What an optimal T2′ certificate looks like

Example 1: CuB at 1.61 Å (singlet), in 6-31G

CuB, with its nuclei 1.61 Å apart along z. We keep 14 electrons in 26 localized RHF/6-31G orbitals, and freeze 20 core electrons. Filled in Hartree–Fock: 1 = dyz(Cu), 2 = dxz(Cu), 3 = dxy(Cu), 4 = dx²−y²(Cu), 5 = dz²(Cu), 6 = σ(Cu–B), 7 = s(B). Empty: 8 = σ*(Cu–B), 9 = px(B), 10 = py(B). Outer (empty, and beyond the valence shells): 11–22 = s, px, py, pz, px′, py′, pz′, dxy, dyz, dz², dxz, dx²−y² on Cu; 23–26 = s, px, py, pz on B.

H is the Hamiltonian in these orbitals, defined by its integrals rounded to doubles, and E₀ is its lowest singlet energy, in this finite basis and not the continuum. Energies are in millihartree, measured from the Hartree–Fock energy, rounded to −1663.07082 hartree. Hartree–Fock means the solution that our iterations reach, which need not be the lowest. Bounds are proved, rounding errors included, and other numbers are only computed. The bounds are rounded outwards, and the windows between them come from the printed numbers. A solve can stop short of its optimum, usually by under 0.1 millihartree, so two solves of the same program can differ slightly.

A lower bound L comes from a semidefinite program that writes H − L as a sum of squares, plus terms that vanish at this electron number and spin. The P, Q and G conditions supply the squares O†O in which O is a sum of terms a_p a_q (P), of terms a†_p a†_q (Q), or of terms a†_p a_q and a constant (G). The T2′ condition supplies (C + u)†(C + u) + (C + v)(C + v)†, whose three-body parts cancel. Here C is a sum of cubic terms a†_p a_q a_r, and u and v are sums of single annihilators. We use the doublet part of T2′, in which C has spin ½ and is a sum of terms E_pq a_r, where E_pq = a†_p↑ a_q↑ + a†_p↓ a_q↓. The dual program minimizes the energy over one- and two-electron density matrices that give the vanishing terms a zero mean and no allowed square a negative one. No real state need have these relaxed density matrices. A square's mean is a quadratic form in its coefficients, so each condition says that this form's matrix has no negative eigenvalue. To write it, we normal-order the terms with respect to Hartree–Fock, and count distinct products of spin-orbital operators as orthonormal.

An upper bound comes from a trial state, for which we try two or more choices of orbitals and starting point, suggested by a rough solve with T2′, and keep the most promising. Apart from the bound, we compute the state's second-order perturbation correction, from a random sample of its terms if there are too many to sum. After the rough solve, each solve starts near the trial state's density matrices or from an earlier solution, so a relaxed value that hardly affects the lower bound can stay too close to the trial state's.

A selected-CI trial state of about 500,000 determinants in natural orbitals gives E₀ ≤ −346.2, and second-order perturbation theory would lower its energy by 5.1. P, Q and G give E₀ ≥ −427.9, so the window between the bounds is 81.7 wide. Adding T2′ gives E₀ ≥ −358.0, a window of 11.8.

Where the energy is. The pair energy of two occupied orbitals is the mean of the terms of H that move an electron from each into the empty orbitals.
pair (a selection) | in the trial state | relaxed, with P, Q and G | relaxed, with T2′ too
1,2: dyz(Cu), dxz(Cu) | −22.6 | −25.3 | −22.8
1,5: dyz(Cu), dz²(Cu) | −23.5 | −28.0 | −24.0
3,4: dxy(Cu), dx²−y²(Cu) | −15.6 | −18.9 | −16.2
6,6: σ(Cu–B), σ(Cu–B) | −19.2 | −25.4 | −19.8
6,7: σ(Cu–B), s(B) | −12.4 | −16.2 | −12.3
7,7: s(B), s(B) | −27.8 | −34.1 | −29.0

Where the slack is. The certificate isn't unique, since a conserved quantity such as N̂ times an annihilator can be moved between C and u and v. We move all of those out of C, which makes its coefficients traceless. A block's weight is the sum of its squared coefficients, its rank counts its orthogonal squares that weigh over 1 millihartree, and its slack is the mean of its squares in the trial state. The slacks add up to the window, apart from rounding. A spin multiplet of squares counts once in the rank, and in full in the weight. With T2′, the ranks can depend on how many squares our solver starts with, and need not be what the optimum requires. With P, Q and G alone:
block | rank | weight | slack
singlet P | 190 | 16000 | 11.06
triplet P | 149 | 44000 | 10.16
singlet Q | 22 | 2300 | 5.43
triplet Q | 9 | 1100 | 1.50
singlet G | 133 | 25000 | 41.66
triplet G | 91 | 11000 | 11.78
With T2′:
block | rank | weight | slack
singlet P | 83 | 5800 | 0.36
triplet P | 58 | 4400 | 0.04
singlet Q | 15 | 1600 | 0.67
triplet Q | 3 | 300 | 0.12
singlet G | 52 | 3700 | 1.44
triplet G | 25 | 1000 | 0.02
T2′ | 28 | 36000 | 9.00

Dressed annihilators. The Hartree–Fock state is annihilated by a_s if s is empty and by a†_s if s is filled. So call a_s the leading term of s, in u if s is empty and in v if it is filled. Let Z be the Gram matrix of the T2′ squares' coefficients, shared equally between the two spins, and let W be its block on the leading terms. Column s of Z W⁻¹ defines a square τ_s with the coefficient 1 on the leading term of s and 0 on the other leading terms. Here W is nearly singular, so in forming the τ_s we don't count the leading terms of 9 and 10. With no repulsion, W could be f − μ on the empty orbitals and μ − f on the filled ones, for the Fock matrix f and a Fermi level μ. The table compares them, for the valence orbitals and one outer orbital of each type. It then gives, in thousandths, the trial state's mean of the leading term's square alone (n_s or 1 − n_s, for one spin), its mean of τ_s, and the mean of τ_s at the relaxed density matrices of P, Q and G, where a negative value is a violation. We start the solver with each W_ss near |f_ss − μ|. We stop it once the bound has settled, so a W_ss that hardly affects the bound can still be well off its optimal value.
orbital (a selection) | f_ss | W_ss | leading term alone | τ_s | τ_s, relaxed
1 dyz(Cu) | −527 | 101 | 44.7 | 4.11 | −22.6
2 dxz(Cu) | −527 | 101 | 44.7 | 4.10 | −22.6
3 dxy(Cu) | −526 | 50 | 6.8 | 1.58 | 0.4
4 dx²−y²(Cu) | −526 | 50 | 6.8 | 1.62 | 0.4
5 dz²(Cu) | −486 | 98 | 28.8 | 3.36 | −5.4
6 σ(Cu–B) | −410 | 147 | 76.7 | 4.54 | −1.5
7 s(B) | −400 | 129 | 97.6 | 5.64 | −10.9
8 σ*(Cu–B) | 149 | 97 | 94.4 | 3.75 | −33.6
9 px(B) | 109 | 36 | 62.9 | – | –
10 py(B) | 109 | 36 | 62.9 | – | –
11 outer s(Cu) | 339 | 282 | 4.5 | 0.34 | −0.4
12 outer px(Cu) | 263 | 188 | 13.2 | 1.09 | −13.1
18 outer dxy(Cu) | 2412 | 2056 | 5.4 | 0.11 | −1.3
23 outer s(B) | 882 | 719 | 5.6 | 0.23 | −1.4
24 outer px(B) | 659 | 526 | 1.1 | 0.17 | −1.7

Off the diagonal:
orbitals (a selection) | f_st | W_st
6,7 (occupied) | −155 | 107
5,6 (occupied) | −109 | 49
14,20 (empty) | 435 | 406
14,17 (empty) | −209 | −162
20,26 (empty) | −207 | −194
11,14 (empty) | −190 | −160

Double excitations. If the state has the amplitude t on the excitation i↑ j↓ → a↑ b↓, then to first order τ_a needs the term −t E_bj a_i and τ_i the term t E_jb a_a, in order to vanish on it. First-order perturbation theory with the diagonal of f gives t = −(ai|bj)/Δ, where Δ = f_aa + f_bb − f_ii − f_jj. The trial state's counterpart is ⟨a†_a↑ a†_b↓ a_j↓ a_i↑⟩.
i,j → a,b (a selection) | (ai|bj) | Δ | first-order t | trial state | coefficient in τ_a | in τ_i
2,1 → 9,10: dxz(Cu), dyz(Cu) → px(B), py(B) | 47 | 1272 | −0.037 | −0.042 | – | −0.058
3,3 → 18,18: dxy(Cu), dxy(Cu) → outer dxy(Cu), outer dxy(Cu) | 191 | 5876 | −0.033 | −0.030 | 0.031 | −0.027
5,5 → 8,8: dz²(Cu), dz²(Cu) → σ*(Cu–B), σ*(Cu–B) | 57 | 1270 | −0.045 | −0.031 | 0.038 | −0.061
6,1 → 8,10: σ(Cu–B), dyz(Cu) → σ*(Cu–B), py(B) | −36 | 1195 | 0.030 | 0.039 | −0.022 | 0.036
6,5 → 12,12: σ(Cu–B), dz²(Cu) → outer px(Cu), outer px(Cu) | −23 | 1422 | 0.016 | 0.034 | −0.026 | 0.017
6,6 → 8,8: σ(Cu–B), σ(Cu–B) → σ*(Cu–B), σ*(Cu–B) | 90 | 1118 | −0.081 | −0.107 | 0.142 | −0.126
6,6 → 9,12: σ(Cu–B), σ(Cu–B) → px(B), outer px(Cu) | 16 | 1192 | −0.013 | −0.034 | – | −0.024
6,6 → 10,10: σ(Cu–B), σ(Cu–B) → py(B), py(B) | 26 | 1038 | −0.025 | −0.040 | – | −0.074
6,6 → 13,13: σ(Cu–B), σ(Cu–B) → outer py(Cu), outer py(Cu) | 34 | 1346 | −0.025 | −0.045 | 0.028 | −0.017
6,7 → 8,8: σ(Cu–B), s(B) → σ*(Cu–B), σ*(Cu–B) | −11 | 1108 | 0.010 | 0.055 | −0.059 | 0.042
6,7 → 8,14: σ(Cu–B), s(B) → σ*(Cu–B), outer pz(Cu) | 21 | 1638 | −0.013 | −0.032 | 0.027 | −0.016
7,1 → 8,10: s(B), dyz(Cu) → σ*(Cu–B), py(B) | 14 | 1185 | −0.012 | −0.041 | 0.047 | −0.015
7,7 → 8,8: s(B), s(B) → σ*(Cu–B), σ*(Cu–B) | 40 | 1098 | −0.036 | −0.080 | 0.101 | −0.070
7,7 → 10,10: s(B), s(B) → py(B), py(B) | 77 | 1018 | −0.076 | −0.117 | – | −0.176

Other terms. These are the largest coefficients of E_pq a_r in some of the τ_s. Before each we give the integral (sr|pq), to which its product with a†_s contributes.

τ_5, led by dz²(Cu):
p,q,r | (sr|pq) | coefficient
7,7,5: s(B), s(B), dz²(Cu) | 250 | 0.18
20,20,5: outer dz²(Cu), outer dz²(Cu), dz²(Cu) | 777 | −0.15
9,9,5: px(B), px(B), dz²(Cu) | 325 | 0.15
10,10,5: py(B), py(B), dz²(Cu) | 325 | 0.15
18,18,5: outer dxy(Cu), outer dxy(Cu), dz²(Cu) | 722 | −0.14
22,22,5: outer dx²−y²(Cu), outer dx²−y²(Cu), dz²(Cu) | 722 | −0.14
4,4,5: dx²−y²(Cu), dx²−y²(Cu), dz²(Cu) | 871 | −0.13
3,3,5: dxy(Cu), dxy(Cu), dz²(Cu) | 871 | −0.13

τ_7, led by s(B):
p,q,r | (sr|pq) | coefficient
26,26,7: outer pz(B), outer pz(B), s(B) | 384 | −0.22
23,26,7: outer s(B), outer pz(B), s(B) | 58 | −0.20
23,25,10: outer s(B), outer py(B), py(B) | 59 | −0.18
23,24,9: outer s(B), outer px(B), px(B) | 59 | −0.18
7,10,10: s(B), py(B), py(B) | 77 | −0.18
7,9,9: s(B), px(B), px(B) | 77 | −0.18
3,3,7: dxy(Cu), dxy(Cu), s(B) | 249 | 0.16
4,4,7: dx²−y²(Cu), dx²−y²(Cu), s(B) | 249 | 0.16

τ_13, led by outer py(Cu):
p,q,r | (sr|pq) | coefficient
7,7,10: s(B), s(B), py(B) | −41 | −0.09
23,25,7: outer s(B), outer py(B), s(B) | −15 | −0.09
3,3,1: dxy(Cu), dxy(Cu), dyz(Cu) | 19 | 0.08
4,4,1: dx²−y²(Cu), dx²−y²(Cu), dyz(Cu) | 19 | 0.08
7,7,1: s(B), s(B), dyz(Cu) | 1 | −0.08
22,22,1: outer dx²−y²(Cu), outer dx²−y²(Cu), dyz(Cu) | 16 | 0.07
18,18,1: outer dxy(Cu), outer dxy(Cu), dyz(Cu) | 16 | 0.07
25,23,7: outer py(B), outer s(B), s(B) | −15 | −0.07

How the squares rebuild H. The term a†_s↑ a†_p↓ a_q↓ a_r↑ has the coefficient (sr|pq) in H. The T2′ squares supply it through products of a cubic term with a single operator from u or v, which can carry any of the four indices, and through products of two cubic terms. Up to rounding, the parts in each row add up to the integral.
integral (a selection) | value | single s | single r | single p | single q | two cubic terms | P | Q and G
(1,2|1,2) | 36 | 6 | 5 | 6 | 5 | −3 | 0 | 17
(1,4|19,22) | 27 | 3 | 3 | 15 | 2 | 4 | 1 | 0
(1,19|1,19) | 179 | 1 | 62 | 1 | 62 | 3 | 2 | 46
(3,5|18,20) | 31 | 3 | 3 | 2 | 15 | 6 | 1 | 0
(3,18|3,18) | 191 | 1 | 66 | 1 | 66 | 5 | 1 | 49
(3,18|5,6) | −51 | 0 | −28 | 1 | −1 | −7 | 0 | −16
(4,5|4,5) | 41 | 4 | 3 | 4 | 3 | 3 | 0 | 24
(5,6|5,20) | −41 | 1 | −1 | −2 | −22 | −4 | 0 | −13
(5,20|8,20) | 61 | 4 | 24 | 1 | 23 | 2 | 0 | 9
(7,10|23,25) | 59 | 27 | 7 | 2 | 0 | 9 | 13 | 2
(9,24|10,25) | 64 | 0 | 27 | 0 | 27 | 3 | 3 | 5
(10,25|10,25) | 84 | 0 | 30 | 0 | 30 | 3 | 16 | 5

Example 2: aminoborane with its N–H5 and N–H6 bonds stretched to 1.40 Å, in 6-31G

The definitions and methods carry over from above, with every symbol now referring to this example.

Aminoborane (BH₄N, SMILES BN), with its N–H5 and N–H6 bonds stretched from 1.01 to 1.40 Å. Its nuclei are fixed at these points, in Å:
B 0 0 0.801
N 0 0 −0.576
H3 0 −1.025 1.368
H4 0 1.025 1.368
H5 0 1.163 −1.355
H6 0 −1.163 −1.355
We keep 12 electrons in 24 localized RHF/6-31G orbitals, and freeze 4 core electrons. Filled in Hartree–Fock: 1 = σ(B–N), 2 = πx(B–N), 3 = σ(B–H3), 4 = σ(B–H4), 5 = σ(N–H5), 6 = σ(N–H6). Empty: 7 = σ*(B–N), 8 = πx*(B–N), 9 = σ*(B–H3), 10 = σ*(B–H4), 11 = σ*(N–H5), 12 = σ*(N–H6). Outer (empty, and beyond the valence shells): 13–16 = s, px, py, pz on B; 17–20 = s, px, py, pz on N; 21 = s on H3; 22 = s on H4; 23 = s on H5; 24 = s on H6.

Energies are in millihartree, measured from the Hartree–Fock energy, rounded to −81.31334 hartree.

A selected-CI trial state of about 500,000 determinants in localized orbitals gives E₀ ≤ −226.1, and second-order perturbation theory would lower its energy by 1.2. P, Q and G give E₀ ≥ −285.3, so the window between the bounds is 59.2 wide. Adding T2′ gives E₀ ≥ −229.5, a window of 3.4.

Where the energy is.
pair (a selection) | in the trial state | relaxed, with P, Q and G | relaxed, with T2′ too
1,1: σ(B–N), σ(B–N) | −9.8 | −16.1 | −10.1
1,2: σ(B–N), πx(B–N) | −16.6 | −21.5 | −16.9
1,4: σ(B–N), σ(B–H4) | −2.6 | −4.3 | −2.8
1,6: σ(B–N), σ(N–H6) | −8.0 | −10.7 | −8.2
2,2: πx(B–N), πx(B–N) | −15.4 | −18.6 | −15.6
2,3: πx(B–N), σ(B–H3) | −3.3 | −4.8 | −3.4
2,5: πx(B–N), σ(N–H5) | −14.9 | −18.0 | −15.2
3,4: σ(B–H3), σ(B–H4) | −5.0 | −7.4 | −5.3
3,5: σ(B–H3), σ(N–H5) | −1.4 | −2.2 | −1.5
4,4: σ(B–H4), σ(B–H4) | −17.8 | −22.7 | −18.0
5,6: σ(N–H5), σ(N–H6) | −12.6 | −15.5 | −12.9
6,6: σ(N–H6), σ(N–H6) | −30.4 | −35.1 | −30.6

Where the slack is. With P, Q and G alone:
block | rank | weight | slack
singlet P | 169 | 15000 | 6.60
triplet P | 127 | 27000 | 6.52
singlet Q | 13 | 1300 | 4.64
triplet Q | 2 | 96 | 0.36
singlet G | 105 | 22000 | 30.46
triplet G | 65 | 12000 | 10.46
With T2′:
block | rank | weight | slack
singlet P | 79 | 6800 | 0.09
triplet P | 56 | 4600 | 0.01
singlet Q | 3 | 160 | 0.06
triplet Q | 0 | under 1 | 0.00
singlet G | 12 | 1400 | 0.30
triplet G | 11 | 380 | 0.01
T2′ | 27 | 32000 | 2.76

Dressed annihilators.
orbital (a selection) | f_ss | W_ss | leading term alone | τ_s | τ_s, relaxed
1 σ(B–N) | −969 | 578 | 11.5 | 0.28 | −9.4
2 πx(B–N) | −428 | 120 | 30.0 | 0.77 | −5.0
3 σ(B–H3) | −547 | 249 | 14.7 | 0.41 | −5.7
4 σ(B–H4) | −547 | 249 | 14.7 | 0.41 | −5.7
5 σ(N–H5) | −604 | 316 | 35.8 | 0.42 | −10.3
6 σ(N–H6) | −604 | 316 | 35.8 | 0.42 | −10.3
7 σ*(B–N) | 721 | 579 | 10.4 | 0.18 | −6.4
8 πx*(B–N) | 232 | 146 | 24.0 | 0.52 | −13.6
9 σ*(B–H3) | 724 | 596 | 8.9 | 0.11 | −3.7
10 σ*(B–H4) | 724 | 596 | 8.9 | 0.11 | −3.7
11 σ*(N–H5) | 278 | 157 | 34.0 | 0.51 | −6.9
12 σ*(N–H6) | 278 | 157 | 34.0 | 0.51 | −6.9
13 outer s(B) | 683 | 608 | 1.7 | 0.06 | −0.5
14 outer px(B) | 640 | 555 | 1.1 | 0.04 | −0.2
17 outer s(N) | 1496 | 1312 | 1.5 | 0.04 | −0.4
18 outer px(N) | 983 | 833 | 5.7 | 0.07 | −1.2
21 outer s(H3) | 943 | 831 | 1.7 | 0.04 | 0.0

Off the diagonal:
orbitals (a selection) | f_st | W_st
1,6 (occupied) | −137 | 119
5,6 (occupied) | −88 | 66
1,4 (occupied) | −69 | 61
3,4 (occupied) | −66 | 63
10,22 (empty) | 410 | 336
7,16 (empty) | 255 | 198
11,23 (empty) | 230 | 167
7,17 (empty) | 183 | 153

Double excitations.
i,j → a,b (a selection) | (ai|bj) | Δ | first-order t | trial state | coefficient in τ_a | in τ_i
1,1 → 7,7: σ(B–N), σ(B–N) → σ*(B–N), σ*(B–N) | 124 | 3380 | −0.037 | −0.043 | 0.040 | −0.039
1,1 → 12,12: σ(B–N), σ(B–N) → σ*(N–H6), σ*(N–H6) | 33 | 2494 | −0.013 | −0.012 | 0.014 | −0.017
1,2 → 7,8: σ(B–N), πx(B–N) → σ*(B–N), πx*(B–N) | 78 | 2350 | −0.033 | −0.039 | 0.035 | −0.032
1,2 → 7,18: σ(B–N), πx(B–N) → σ*(B–N), outer px(N) | 66 | 3101 | −0.021 | −0.019 | 0.019 | −0.018
1,6 → 7,12: σ(B–N), σ(N–H6) → σ*(B–N), σ*(N–H6) | −55 | 2572 | 0.021 | 0.019 | −0.014 | 0.016
2,1 → 7,8: πx(B–N), σ(B–N) → σ*(B–N), πx*(B–N) | 20 | 2350 | −0.009 | −0.016 | 0.012 | −0.018
2,2 → 7,7: πx(B–N), πx(B–N) → σ*(B–N), σ*(B–N) | 25 | 2298 | −0.011 | −0.015 | 0.016 | −0.015
2,2 → 8,8: πx(B–N), πx(B–N) → πx*(B–N), πx*(B–N) | 87 | 1320 | −0.066 | −0.089 | 0.088 | −0.084
2,2 → 8,18: πx(B–N), πx(B–N) → πx*(B–N), outer px(N) | 53 | 2071 | −0.026 | −0.025 | 0.020 | −0.022
2,2 → 18,18: πx(B–N), πx(B–N) → outer px(N), outer px(N) | 97 | 2822 | −0.034 | −0.032 | 0.037 | −0.019
2,6 → 8,12: πx(B–N), σ(N–H6) → πx*(B–N), σ*(N–H6) | −50 | 1542 | 0.032 | 0.032 | −0.034 | 0.033
3,2 → 8,9: σ(B–H3), πx(B–N) → πx*(B–N), σ*(B–H3) | 9 | 1931 | −0.005 | −0.013 | 0.014 | −0.007
3,3 → 8,8: σ(B–H3), σ(B–H3) → πx*(B–N), πx*(B–N) | 31 | 1558 | −0.020 | −0.020 | 0.017 | −0.027
3,3 → 9,9: σ(B–H3), σ(B–H3) → σ*(B–H3), σ*(B–H3) | 140 | 2542 | −0.055 | −0.077 | 0.071 | −0.054
3,3 → 21,21: σ(B–H3), σ(B–H3) → outer s(H3), outer s(H3) | 76 | 2980 | −0.026 | −0.030 | 0.028 | −0.018
3,4 → 8,8: σ(B–H3), σ(B–H4) → πx*(B–N), πx*(B–N) | 16 | 1558 | −0.010 | −0.014 | 0.012 | −0.017
4,6 → 12,12: σ(B–H4), σ(N–H6) → σ*(N–H6), σ*(N–H6) | 6 | 1707 | −0.004 | −0.015 | 0.015 | −0.015
5,2 → 8,11: σ(N–H5), πx(B–N) → πx*(B–N), σ*(N–H5) | −11 | 1542 | 0.007 | 0.021 | −0.020 | 0.016
5,5 → 11,11: σ(N–H5), σ(N–H5) → σ*(N–H5), σ*(N–H5) | 176 | 1764 | −0.100 | −0.151 | 0.125 | −0.133
5,6 → 11,11: σ(N–H5), σ(N–H6) → σ*(N–H5), σ*(N–H5) | −10 | 1764 | 0.006 | 0.016 | −0.026 | 0.015
5,6 → 11,12: σ(N–H5), σ(N–H6) → σ*(N–H5), σ*(N–H6) | 61 | 1764 | −0.035 | −0.030 | 0.023 | −0.025
6,2 → 12,18: σ(N–H6), πx(B–N) → σ*(N–H6), outer px(N) | −67 | 2293 | 0.029 | 0.024 | −0.026 | 0.024
6,5 → 11,12: σ(N–H6), σ(N–H5) → σ*(N–H5), σ*(N–H6) | 10 | 1764 | −0.006 | −0.016 | 0.007 | −0.011

Other terms.

τ_4, led by σ(B–H4):
p,q,r | (sr|pq) | coefficient
22,22,4: outer s(H4), outer s(H4), σ(B–H4) | 484 | −0.34
10,10,4: σ*(B–H4), σ*(B–H4), σ(B–H4) | 590 | −0.25
22,10,22: outer s(H4), σ*(B–H4), outer s(H4) | −73 | 0.19
22,22,10: outer s(H4), outer s(H4), σ*(B–H4) | −125 | 0.18
22,10,10: outer s(H4), σ*(B–H4), σ*(B–H4) | −54 | 0.17
4,4,4: σ(B–H4), σ(B–H4), σ(B–H4) | 628 | −0.17
22,4,22: outer s(H4), σ(B–H4), outer s(H4) | 76 | −0.15
10,22,4: σ*(B–H4), outer s(H4), σ(B–H4) | 113 | −0.12

τ_6, led by σ(N–H6):
p,q,r | (sr|pq) | coefficient
24,24,12: outer s(H6), outer s(H6), σ*(N–H6) | −130 | 0.24
24,24,6: outer s(H6), outer s(H6), σ(N–H6) | 448 | −0.19
24,12,24: outer s(H6), σ*(N–H6), outer s(H6) | −73 | 0.18
12,12,6: σ*(N–H6), σ*(N–H6), σ(N–H6) | 579 | −0.14
6,12,12: σ(N–H6), σ*(N–H6), σ*(N–H6) | 176 | −0.13
12,12,12: σ*(N–H6), σ*(N–H6), σ*(N–H6) | 2 | 0.12
24,12,12: outer s(H6), σ*(N–H6), σ*(N–H6) | −58 | 0.10
12,6,12: σ*(N–H6), σ(N–H6), σ*(N–H6) | 176 | −0.10

How the squares rebuild H.
integral (a selection) | value | single s | single r | single p | single q | two cubic terms | P | Q and G
(1,2|1,2) | 89 | 26 | 5 | 26 | 5 | 5 | 0 | 22
(1,2|13,14) | 28 | 14 | −1 | 1 | 2 | 7 | 0 | 4
(1,2|17,18) | 59 | 25 | 10 | 5 | 8 | 11 | 0 | 0
(1,5|1,5) | 37 | 10 | −3 | 10 | −3 | 0 | 1 | 22
(1,5|1,11) | 33 | 11 | 0 | 17 | 2 | 3 | 0 | 0
(4,10|4,10) | 140 | 14 | 44 | 14 | 44 | −3 | 19 | 9
(5,23|11,23) | −73 | −8 | −15 | 0 | −15 | −2 | −33 | −1
(6,12|6,12) | 176 | 41 | 22 | 41 | 22 | 8 | 19 | 21
(6,12|19,12) | 78 | 7 | 2 | 23 | −3 | 21 | 10 | 19
(10,22|10,22) | 79 | −2 | −21 | −2 | −21 | −3 | 127 | 0
(12,24|12,24) | 99 | 0 | −16 | 0 | −16 | −8 | 140 | 0